The order of the low levels of LiH₂³⁺ (isosceles triangle with apex angle 120°, R = 2.5 bohr)

Two electrons move in the continuum around fixed nuclei: Li and H(2) are each a distance R from H(1), at an angle of 120°, where R = 2.5. In atomic units Ĥ = h₁ + h₂ + 1/r₁₂, with h = −∇²/2 − 3/r_Li − 1/r_H(1) − 1/r_H(2). Energies omit the nuclear repulsion, 1/2.5 + 3/2.5 + 3/4.33 ≈ 2.293. The point group is Cs, with Li at (1.32, 0, 0), H(1) at (−1.04, −0.82, 0) and H(2) at (−2.93, 0.82, 0). Levels are numbered 1¹A′, 2¹A′, … in each sector. How much of their order can be proved?

Bounds are rounded outwards (lower ones down, upper ones up). Gaps come from the printed numbers.

The states of h below −0.717 are counted by the eigenvalues above 1 of its Birman–Schwinger kernel. Expanding that in 1950 Sturmians, with a bound on the rest, shows that eigenvalue number 22 is at most 0.982, so there are only 21: 15×a′ + 6×a″. Gaussian orbitals |i⟩ approximate those, and 2×a″ + 7×a′ more allow for correlation. Bounds on their residuals prove h ≥ Σ eᵢ|i⟩⟨i| − 0.717(1 − P), where P projects on all 30. These are the main ones used below, with their radius about the centre of charge, their mean inverse distance from each kind of centre (which shows where they sit) and their e:

orbital | √⟨r²⟩ | ⟨1/r_Li⟩ | ⟨1/r_H(1)⟩ | ⟨1/r_H(2)⟩ | e
1a′ | 1.43 | 3.00 | 0.40 | 0.23 | −5.138
2a′ | 1.59 | 0.58 | 0.99 | 0.38 | −2.175
3a′ | 2.08 | 0.72 | 0.41 | 0.28 | −1.747
1a″ | 2.05 | 0.76 | 0.40 | 0.24 | −1.732
4a′ | 2.7 | 0.55 | 0.46 | 0.63 | −1.611
5a′ | 2.7 | 0.71 | 0.35 | 0.33 | −1.599
6a′ | 2.6 | 0.47 | 0.72 | 0.55 | −1.397

Without repulsion a configuration has its bare energy, the sum of its e. A state with an electron outside P is only known to lie above −5.138 − 0.717 = −5.855, a ceiling on every bound from these orbitals. Bazley's projection restores part of the repulsion: by Cauchy–Schwarz, 1/r₁₂ is at least the operator that is (Q r₁₂ Q)⁻¹ on a set Q of configurations and 0 elsewhere, so that replacement lowers every level. Here Q holds all 900 products, and the true Ĥ in the same space gives upper bounds (34 s). Each gap is relative to the level's distance below the one-electron ion at −5.132.

level | leading configuration (uncertified) | its bare energy | lower | upper | gap
1¹A′ | (1a′)² 96% | −5.138 − 5.138 = −10.276 | −8.701 | −8.532 | 5.0%
1³A′ | 1a′ 2a′ 93% | −5.138 − 2.175 = −7.313 | −6.849 | −6.837 | 0.70%
2¹A′ | 1a′ 2a′ 88% | −5.138 − 2.175 = −7.313 | −6.829 | −6.811 | 1.1%
2³A′ | 1a′ 4a′ 38% | −5.138 − 1.611 = −6.749 | −6.433 | −6.421 | 0.93%
3¹A′ | 1a′ 4a′ 36% | −5.138 − 1.611 = −6.749 | −6.422 | −6.406 | 1.3%
1³A″ | 1a′ 1a″ 86% | −5.138 − 1.732 = −6.870 | −6.275 | −6.256 | 1.7%
3³A′ | 1a′ 3a′ 57% | −5.138 − 1.747 = −6.885 | −6.272 | −6.252 | 1.8%
1¹A″ | 1a′ 1a″ 78% | −5.138 − 1.732 = −6.870 | −6.248 | −6.219 | 2.7%
4¹A′ | 1a′ 3a′ 54% | −5.138 − 1.747 = −6.885 | −6.236 | −6.204 | 3.0%
4³A′ | 1a′ 5a′ 59% | −5.138 − 1.599 = −6.737 | −6.182 | −6.163 | 1.8%
5¹A′ | 1a′ 5a′ 60% | −5.138 − 1.599 = −6.737 | −6.133 | −6.092 | 4.3%
5³A′ | 1a′ 6a′ 64% | −5.138 − 1.397 = −6.535 | −6.077 | −6.054 | 2.5%

The same calculation puts every other level at −6.045 or above, so exactly 6·1 + 6·3 = 24 states lie lower, counting each level's spin and spatial degeneracy. The proved order is 1¹A′ < 1³A′ < 2¹A′ < {2³A′, 3¹A′} < {1³A″, 3³A′} < {1¹A″, 4¹A′} < 4³A′ < 5¹A′ < 5³A′, with overlapping enclosures in braces.

Separate Temple–Lehmann bounds with correlated Gaussians narrow 1¹A′ to [−8.5466921, −8.5466791], 1³A′ to [−6.838389, −6.838154] and 1³A″ to [−6.260485, −6.259622].

Where one configuration makes up at least half of both a triplet and a singlet of the same symmetry, the best of these enclosures test Hund's rule. The means are those of the pure configuration in each spin:

configuration | levels | ⟨r₁₂⟩ | ⟨1/r₁₂⟩ | singlet − triplet | lower level
1a′ 2a′ | 1³A′, 2¹A′ | 2.28, 2.24 | 0.517, 0.577 | [0.009154, 0.027389] | triplet
1a′ 1a″ | 1³A″, 1¹A″ | 1.77, 1.68 | 0.683, 0.787 | [0.011622, 0.041485] | triplet
1a′ 3a′ | 3³A′, 4¹A′ | 1.89, 1.81 | 0.656, 0.752 | [0.016, 0.068] | triplet
1a′ 5a′ | 4³A′, 5¹A′ | 2.29, 2.26 | 0.548, 0.667 | [0.030, 0.090] | triplet